Second-order bounds on the occupation of 12a′ in trimethylamine

Trimethylamine, C₃H₉N, has the SMILES CN(C)C, whose order numbers its heavy atoms. The conformer taken has these (x, y, z) in Å and their images under x → −x: C1 (1.20, 0.04, −0.69), N2 (0, 0.47, 0), C4 (0, 0.04, 1.39), H on C1 (1.20, 0.43, −1.72), H on C1 (2.09, 0.43, −0.18), H on C1 (1.30, −1.06, −0.75), H on C4 (0, −1.06, 1.50), H on C4 (0.89, 0.43, 1.90). Ĥ is the Coulomb Hamiltonian of 8 electrons (26 more are frozen) in 7 orbitals: 5a″² 6a″² 10a′² 11a′² of Hartree–Fock (RHF) in cc-pVDZ, and the span of their 3 most occupied MP2 natural virtuals. Its rounded integrals define a finite-basis problem, not the continuum one. Energies are in Eh, with totals counted from E(RHF) = −173.282 Eh. The Fock levels are 5a″ −0.512 (49% on H), 6a″ −0.499 (35% on H), 10a′ −0.496 (35% on H), 11a′ −0.349 (69% on N2), 12a′ 0.687 (44% on N2), 7a″ 0.688 (44% on N2) and 13a′ 0.870. Percentages are uncertified weights of orbitals on atoms (all H together) and, below, of vectors in excitations i → a of the RHF determinant (only the largest are listed).

ψ is the lowest of 254 ¹A′ states (in Cs), and A is the occupation of 12a′, the number of electrons in that orbital. Operators are projected on these states. Enclose ⟨A⟩ in ψ with a width quadratic in the error of the trial states φ: configuration interaction truncated by excitation rank. A sharp floor under the second level may be used. Bounds are rounded outwards. Widths are taken from the printed bounds; other table entries, intermediate steps and diagnostics use unrounded values.

As exceptions, shares of the width and ratios quoted in the text come from the printed numbers. The bound s on the sine of φ's angle to ψ is rounded up.

The one-electron matrix of A has the rounded eigenvalues 0 (×6), 1. Filling the unrounded ones from either end with 4 pairs gives A₋ = 0 ≤ A ≤ A₊ = 2. The second ¹A′ level (98% 11a′ → 12a′), rounded down, is β = 0.627. A verified Cholesky factorization of Ĥ − β plus a rank-one term proves that only ψ lies below it (this step needs the whole matrix, and is not timed below). Let E and a be the means in φ, r = (Ĥ − E)φ, σ = ‖r‖ and f = (A − a)φ. By Temple and Eckart, the sine of φ's angle to ψ is at most s = σ/√(σ² + (β − E)²).

For x ⊥ φ, subtracting [Ĥ, |x⟩⟨φ| − |φ⟩⟨x|] from A leaves ⟨A⟩ unchanged since ψ is an eigenstate (the hypervirial theorem). In φ, the mean becomes a′ = a − 2⟨r, x⟩ and the spread ρ = ‖f − Kx‖, where K is Ĥ − E projected off φ. Splitting ψ along and across φ then puts ⟨A⟩ between a′ ∓ 2sρ + s²(A∓ − a′ ∓ 2σ‖x‖), and solving Kx ≈ f removes the term linear in s.

CISDT has E = −0.0196 and σ = 0.02027, so s = 0.02027/√(0.02027² + 0.6466²) ≈ 0.0314. It has a = 0.00509, ‖f‖ = 0.08766 and ⟨r, f⟩ = 0. On f, K has mean 1.8202 and root mean square 1.8571, so the best multiple is x = (1.8202/1.8571²) f = 0.528 f, with ρ = 0.08766×√(1 − (1.8202/1.8571)²) ≈ 0.0174. With x minimizing ρ among m vectors f, Kf, …:
m | ms | ρ | ‖x‖ | a′ | 2sρ | lower | upper
0 | – | 0.0877 | 0 | 0.00509 | 0.00549 | A₋ | 0.013
1 | 0.9 | 0.0174 | 0.0463 | 0.00509 | 0.00109 | 0.0039 | 0.0082
2 | 3 | 0.00821 | 0.0493 | 0.00517 | 0.000514 | 0.0046 | 0.0077
4 | 5 | 0.00183 | 0.0511 | 0.00514 | 0.000115 | 0.0050 | 0.0073
8 | 8 | 0.000133 | 0.0514 | 0.00514 | 8.33×10⁻⁶ | 0.0051 | 0.0072
16 | 11 | 7.13×10⁻⁷ | 0.0514 | 0.00514 | 4.47×10⁻⁸ | 0.0051 | 0.0072

At m = 4 the bounds are 0.00514 − 0.000115 − 0.000982×(0.005 + 0.0021) and 0.00514 + 0.000115 + 0.000982×(1.995 + 0.0021). The two terms in ρ are then 10% of the width. The last x is 35% 10a′² → 12a′², 29% 11a′² → 12a′² and 18% 10a′ 11a′ → 12a′ 13a′, and its largest contributions to a′ − a are 2.1×10⁻⁵ (10a′² 11a′² → 12a′² 13a′²), 1.2×10⁻⁵ (6a″ 10a′ 11a′² → 12a′ 7a″ 13a′²) and 7.4×10⁻⁶ (6a″ 10a′² 11a′ → 12a′² 7a″ 13a′).

Diagonalization gives 0.0051759, from which these errors are counted. Each row uses the first m within 15% of its best width, and the last column divides its width by 0.00518, the distance from RHF's 0 to the uncertified true 0.00518 (A₋ or A₊ marks a bound no better than that):
φ | dimension | σ | s | error of a | of the last a′ | width at m = 0 | m used | lower | upper | relative width
RHF | 1 | 0.198 | 0.302 | −0.0052 | −0.0052 | 0.19 | 0 | A₋ | 0.19 | 37
CISD | 49 | 0.0303 | 0.0469 | −0.00023 | −7.5×10⁻⁵ | 0.018 | 4 | 0.0048 | 0.0097 | 0.95
CISDT | 131 | 0.0203 | 0.0314 | −8.9×10⁻⁵ | −3.5×10⁻⁵ | 0.013 | 4 | 0.0050 | 0.0073 | 0.44
CISDTQ | 218 | 0.00380 | 0.00588 | −4.5×10⁻⁶ | −9.4×10⁻⁷ | 0.0022 | 8 | 0.005173 | 0.005246 | 0.014
CISDTQ5 | 248 | 0.000442 | 0.000684 | −2.9×10⁻⁸ | −1.2×10⁻⁸ | 0.00025 | 16 | 0.0051758 | 0.0051769 | 0.00021

For RHF the commutator gains less than 15%. From CISD to CISDTQ5, s falls 69-fold, the plain width 72-fold and the corrected one 4500-fold. The largest changes of occupation from RHF are 10a′ −0.004, 11a′ −0.011, 12a′ +0.005, 7a″ +0.005 and 13a′ +0.010 (uncertified).

Changing N2–C4 from 1.45 Å (moving its two sides rigidly), with new orbitals, CISDTQ5 gives:
N2–C4 | RHF | range | s | m | ρ | a′ | lower | upper
1.70 Å | 0 | [0, 2] | 0.0018 | 16 | 2.7×10⁻⁶ | 0.0163038 | 0.0163036 | 0.0163099
2.00 Å | 0 | [0, 2] | 0.0047 | 16 | 2.4×10⁻⁵ | 0.056544 | 0.056542 | 0.056588
2.30 Å | 0 | [0, 2] | 0.011 | 16 | 0.00018 | 0.15199 | 0.15196 | 0.15221

So ⟨A⟩ rises at each step from 1.45 Å to 2.30 Å.